Blume–Capel model on the edge-decorated honeycomb lattice, with J₁, J₂ and D

The infinite edge-decorated honeycomb lattice has sites (2,0), (0,2) of type A and (3,0), (1,1), (0,3) of type B, repeated with periods (2,2) and (−2,4), with metric R² = x² + xy + y². Each site has a spin S = 0 or ±1, and H = Σ J SᵢSⱼ + Σ D Sᵢ², counting each pair once, with couplings labelled by symmetry class.

class | R² | example | pairs per site
1 | 1 | (2,0) to (1,1), A–B | 6/5
2 | 3 | (3,0) to (1,1), B–B | 6/5

Bound the ground-state energy per site, E₀, for (J₁, J₂, D) = (−5, 1, 1), (8, 5, 4) and (5, 3, 1).

With spatial averages Q = ⟨S²⟩ and C = ⟨SᵢSⱼ⟩, the energy per site is E = (6/5)J₁C₁ + (6/5)J₂C₂ + (2/5)DQ_A + (3/5)DQ_B. An inequality that holds in every state of a small cluster can be averaged over all the cluster's symmetry images. That makes it a linear constraint on these moments in any configuration, periodic or not. Below, a, b, c, … are the values on a cluster's sites, in order, and brackets give the classes of their pairs. Each step adds a constraint that the last optimum violates, and minimizes E again. The steps were picked from a wider search, with the final certificate known.

For (−5, 1, 1), E = (2/5)Q_A + (3/5)Q_B − 6C₁ + (6/5)C₂. Term by term, E ≥ −36/5 at the moments (Q_A, Q_B, C₁, C₂) = (0, 0, 1, −1).
On the pair a (3,0), b (1,1) [types BB; in class 2], a² + b² + 2ab ≥ 0 in all 3² states, so L₁ = Q_B + C₂ ≥ 0. It was −1 at the last optimum; now linear programming gives E ≥ −33/5 at (0, 1, 1, −1).
On (2,0), (1,1) [types AB; in class 1], a² − ab ≥ 0 in all 3² states, so L₂ = Q_A − C₁ ≥ 0. It was −1; now E ≥ −31/5 at (1, 1, 1, −1).
On the triangle a (2,0), b (3,0), c (1,1) [types ABB; ab, ac in class 1; bc in 2], −ab − ac + bc ≥ −1 in all 3³ states, so L₃ = 1 − 2C₁ + C₂ ≥ 0. It was −2; now E ≥ −22/5 at (1, 0, 1, 1).
On the sites of L₁, the integer N = a−b has ⟨N⟩ = 0 and ⟨N²⟩ = 2Q_B − 2C₂, so N(N−1) ≥ 0 gives L₄ = Q_B − C₂ ≥ 0. It was −1; now E ≥ −19/5 at (1, 1, 1, 1).
The certificate is E + 19/5 = (2/5)L₂ + (9/5)L₃ + (3/5)L₄ + 2(1 − C₁), in which no term is negative. From above, a search of periodic cells suggests S = +1 everywhere. Per cell SᵢSⱼ sums to 6 over 6 and 6 over 6 pairs, which matches the optimum, so E₀ = −19/5.
Relative to the ordering energy (a uniformly random configuration’s energy minus this one’s), 2/3 + 19/5 = 67/15, the gap went 76%, 63%, 54%, 13%, 0, and dropping one constraint reopens it to 9.0% (L₂), 54% (L₃) or 13% (L₄). For general couplings the multipliers are 2D/5 on L₂, (6J₂ + 3D)/5 on L₃, 3D/5 on L₄ and (−6J₁ − 12J₂ − 8D)/5 on (1 − C₁). Varying D alone, the proof holds for 0 ≤ D ≤ 9/4.

For (8, 5, 4), E = (8/5)Q_A + (12/5)Q_B + (48/5)C₁ + 6C₂. With L₁ to L₄, E ≥ −66/5 at (0, 1, −1, −1).
On the sites of L₂, a² + ab ≥ 0 in all 3² states, so L₅ = Q_A + C₁ ≥ 0. It was −1; now E ≥ −58/5 at (1, 1, −1, −1).
On the sites of L₃, ab + ac + bc ≥ −1 in all 3³ states, so L₆ = 1 + 2C₁ + C₂ ≥ 0. It was −2; now E ≥ −4 at (1/2, 0, −1/2, 0).
On the sites of L₃, 2a² + b² + c² + 3ab + 3ac + 2bc ≥ 0 in all 3³ states, so L₇ = Q_A + Q_B + 3C₁ + C₂ ≥ 0. It was −1; now E ≥ −18/5 at (0, 1, 0, −1).
On (2,−1), (3,0), (1,1) [types BBB; all pairs in class 2], a² + b² + c² + 2ab + 2ac + 2bc ≥ 0 in all 3³ states, so L₈ = Q_B + 2C₂ ≥ 0. It was −1; now E ≥ −13/5 at (1/4, 1, −1/4, −1/2).
On the sites of L₈, ab + ac + bc ≥ −1 in all 3³ states, so L₉ = 1 + 3C₂ ≥ 0. It was −1/2; now E ≥ −38/15 at (2/3, 2/3, −1/3, −1/3).
On the centred triangle a (2,−1), b (2,0), c (3,0), d (1,1) [types BABB], add these lines, whose means follow the arrows:
  2b² → 2Q_A
  a² + c² + d² → 3Q_B
  3(ab + bc + bd) → 9C₁
  2(ac + ad + cd) → 6C₂
Over 3⁴ states the least sum is 0, so L₁₀ = 2Q_A + 3Q_B + 9C₁ + 6C₂ ≥ 0. It was −5/3; now E ≥ −6/5 at (3/5, 1, −3/5, 1/5).
The certificate is E + 6/5 = (6/5)L₆ + (4/5)L₁₀. Take S = 0 where 2x + y ≡ 0 mod 6; S = −1 for 2, 4; otherwise S = +1 (5-site cell). Per cell SᵢSⱼ sums to −4 over 6 and 2 over 6 pairs, and the moments are (1, 2/3, −2/3, 1/3), so E₀ = −6/5.
Relative to the ordering energy, 8/3 + 6/5 = 58/15, the gap went 310%, 269%, 72%, 62%, 36%, 34%, 0, and dropping one constraint reopens it to 6.9% (L₆) or 34% (L₁₀). In this structure (1,4) and its periodic copies can each change at no cost, and no two share a term, so the residual entropy is at least (1/5) ln 2 per site.

For (5, 3, 1), E = (2/5)Q_A + (3/5)Q_B + 6C₁ + (18/5)C₂. With L₁ to L₁₀, E ≥ −11/5 at (1, 1, −1/3, −1/3).
The certificate is E + 11/5 = (6/5)L₆ + (2/5)L₁₀ + (2/5)(1 − Q_A) + (3/5)(1 − Q_B). Take S = +1 where x ≡ 1 mod 2; otherwise S = −1 (5-site cell). Per cell SᵢSⱼ sums to −2 over 6 and −2 over 6 pairs, which matches the optimum, so E₀ = −11/5.
Relative to the ordering energy, 2/3 + 11/5 = 43/15, dropping one constraint reopens the gap to 9.3% (L₆) or 12% (L₁₀). As C₂ = −1/3 − 3L₆ + (2/3)L₁₀ + (4/3)(1 − Q_A) + 2(1 − Q_B), any configuration within ε of E₀ has −1/3 − (5/2)ε ≤ C₂ ≤ −1/3 + (10/3)ε.

The searches whose results were kept took 0.3 s.